Adding strictly correlated electrons to 6 sites of a triangular lattice

A finite lattice model has any number of electrons, at most one per site. Along two unit vectors at 60°, the sites are A (2,0), B (0,1), C (1,1), D (2,1), E (0,2), F (1,2):

     A
  B C D
   E F

The Coulomb pair energy 36/r is rounded to w = 36, 21, 18 at squared distances r² = 1, 3, 4. For 0 ≤ x ≤ 0.9 the mean occupations are ρ = A x, B x, C 0.9, D 0.1 + x, E 0.5, F 0.6. A plan is a mixture of configurations (lists of occupied sites) with these means, and V(x) is the least mean repulsion of any plan.

The pair energies are
   B  C  D  E  F
A 21 36 36 18 21
B    36 18 36 21
C       36 36 36
D          21 36
E             36

Lower bounds. For a potential u on the sites, let c be the least of repulsion minus summed u over the 64 configurations. Averaging over a plan gives V(x) ≥ c + Σ u_i ρ_i(x), a line of slope u_A + u_B + u_D. Each u below is optimal at the stated x, and a configuration that attains c is in brackets.
1. At x = 0, u = (39, 54, 72, 57, 72, 72) has c = 75 − 183 = −108 (AEF) and Σuρ = 149.7 + 150x, so V ≥ 41.7 + 150x.
2. At x = 0.9, u = (114, 111, 144, 126, 111, 114) has c = 294 − 606 = −312 (ABCDE) and Σuρ = 266.1 + 351x, so V ≥ −45.9 + 351x.
3. Lines 1 and 2 cross at x ≈ 0.44, where u = (78, 78, 108, 90, 90, 102) has c = 171 − 366 = −195 (ABCF) and Σuρ = 212.4 + 246x, so V ≥ 17.4 + 246x.
4. Lines 1 and 3 cross at x ≈ 0.25, where u = (57, 57, 87, 60, 69, 72) has c = 63 − 186 = −123 (ABF) and Σuρ = 162 + 174x, so V ≥ 39 + 174x.
5. Lines 2 and 3 cross at x ≈ 0.60, where u = (90, 90, 123, 102, 102, 102) has c = 171 − 405 = −234 (ABCF) and Σuρ = 233.1 + 282x, so V ≥ −0.9 + 282x.
6. Lines 1 and 4 cross at x ≈ 0.11, where u = (54, 57, 84, 57, 69, 69) has c = 63 − 180 = −117 (ABF) and Σuρ = 157.2 + 168x, so V ≥ 40.2 + 168x.
7. Lines 3 and 5 cross at x ≈ 0.51, where u = (90, 87, 120, 102, 99, 102) has c = 171 − 399 = −228 (ABCF) and Σuρ = 228.9 + 279x, so V ≥ 0.9 + 279x.
8. Lines 2 and 5 cross at x ≈ 0.65, where u = (102, 102, 135, 114, 114, 114) has c = 171 − 453 = −282 (ABCF) and Σuρ = 258.3 + 318x, so V ≥ −23.7 + 318x.
9. Lines 1 and 6 cross at x ≈ 0.08, where u = (42, 57, 75, 57, 72, 72) has c = 75 − 186 = −111 (AEF) and Σuρ = 152.4 + 156x, so V ≥ 41.4 + 156x.
10. Lines 2 and 8 cross at x ≈ 0.67, where u = (111, 111, 144, 123, 114, 114) has c = 294 − 603 = −309 (ABCDE) and Σuρ = 267.3 + 345x, so V ≥ −41.7 + 345x.

Upper bounds. At both ends, and wherever the highest line changes, a plan attains it:
x = 0: 0.5 CF + 0.3 CE + 0.1 CDE + 0.1 EF costs 0.5·36 + 0.3·36 + 0.1·93 + 0.1·36 = 41.7.
Lines 1 and 9, x = 0.3/6 = 0.05: 0.45 CF + 0.3 CE + 0.1 CDE + 0.05 AEF + 0.05 BDF + 0.05 CEF costs 0.45·36 + 0.3·36 + 0.1·93 + 0.05·75 + 0.05·75 + 0.05·108 = 49.2.
Lines 9 and 6, x = 1.2/12 = 0.1: 0.4 CF + 0.2 CDE + 0.2 CE + 0.1 AEF + 0.1 BCF costs 0.4·36 + 0.2·93 + 0.2·36 + 0.1·75 + 0.1·93 = 57.
Lines 6 and 4, x = 1.2/6 = 0.2: 0.3 CDE + 0.3 CF + 0.2 BCF + 0.1 ACE + 0.1 AEF costs 0.3·93 + 0.3·36 + 0.2·93 + 0.1·90 + 0.1·75 = 73.8.
Lines 4 and 3, x = 21.6/72 = 0.3: 0.4 CDE + 0.3 BCF + 0.2 ACF + 0.1 AEF costs 0.4·93 + 0.3·93 + 0.2·93 + 0.1·75 = 91.2.
Lines 3 and 7, x = 16.5/33 = 0.5: 0.4 CDE + 0.3 ABCF + 0.1 ABDF + 0.1 ACEF + 0.1 BCDF costs 0.4·93 + 0.3·171 + 0.1·153 + 0.1·183 + 0.1·183 = 140.4.
Lines 7 and 5, x = 1.8/3 = 0.6: 0.3 BCDF + 0.2 ABCF + 0.2 ACDE + 0.1 ABDE + 0.1 ACEF + 0.1 CDE costs 0.3·183 + 0.2·171 + 0.2·183 + 0.1·150 + 0.1·183 + 0.1·93 = 168.3.
Lines 5 and 8, x = 22.8/36 = 19/30: 1/3 BCDF + 4/15 ACDE + 1/6 ABCF + 0.1 ABDE + 0.1 ACEF + 1/30 BCDE costs (1/3)·183 + (4/15)·183 + (1/6)·171 + 0.1·150 + 0.1·183 + (1/30)·183 = 177.7.
Lines 8 and 10, x = 18/27 = 2/3: 1/3 ACDE + 4/15 BCDF + 7/30 ABCF + 0.1 ABDEF + 1/15 BCDE costs (1/3)·183 + (4/15)·183 + (7/30)·171 + 0.1·264 + (1/15)·183 = 188.3.
Lines 10 and 2, x = 4.2/6 = 0.7: 0.3 ACDE + 0.3 BCDF + 0.2 ABCF + 0.1 ABCDE + 0.1 ABDEF costs 0.3·183 + 0.3·183 + 0.2·171 + 0.1·294 + 0.1·264 = 199.8.
x = 0.9: 0.4 ABCDF + 0.3 ABCDE + 0.1 ABDEF + 0.1 ACDE + 0.1 BCDF costs 0.4·297 + 0.3·294 + 0.1·264 + 0.1·183 + 0.1·183 = 270.
Mixing neighbouring plans attains it in between, so V is exact throughout. Its greatest sag below its end-to-end chord is 28.13, and relative to that the largest gap was 62% with 2 lines, 12% with 3 or 4, 2.4% with 5 to 7, 0.71% with 8 and 0.58% with 9.

At a kink two potentials are optimal, so their difference stops a combination of counts n from fluctuating:
x | slope | in every optimal plan
0.05 | 150 → 156 | n(ABC) = 1
0.1 | 156 → 168 | 4n(A) + 3n(C) − n(EF) = 2, and also n(AC) = 1
0.2 | 168 → 174 | n(ACDF) = 2
0.3 | 174 → 246 | 10n(DF) + 7n(ABCE) = 24
0.5 | 246 → 279 | 4n(ACD) + 3n(BE) = 11
0.6 | 279 → 282 | n(BCE) = 2
19/30 | 282 → 318 | n(ABCDEF) = 4
2/3 | 318 → 345 | n(ABCD) = 3
0.7 | 345 → 351 | n(AD) − n(E) = 1
For any bias b between 174 and 246, V(x) − bx is least at x = 0.3. Of the slope's overall rise of 201, the kinks where the total number is sharp carry 72 at x = 0.3 (three electrons) and 36 at x = 19/30 (four electrons).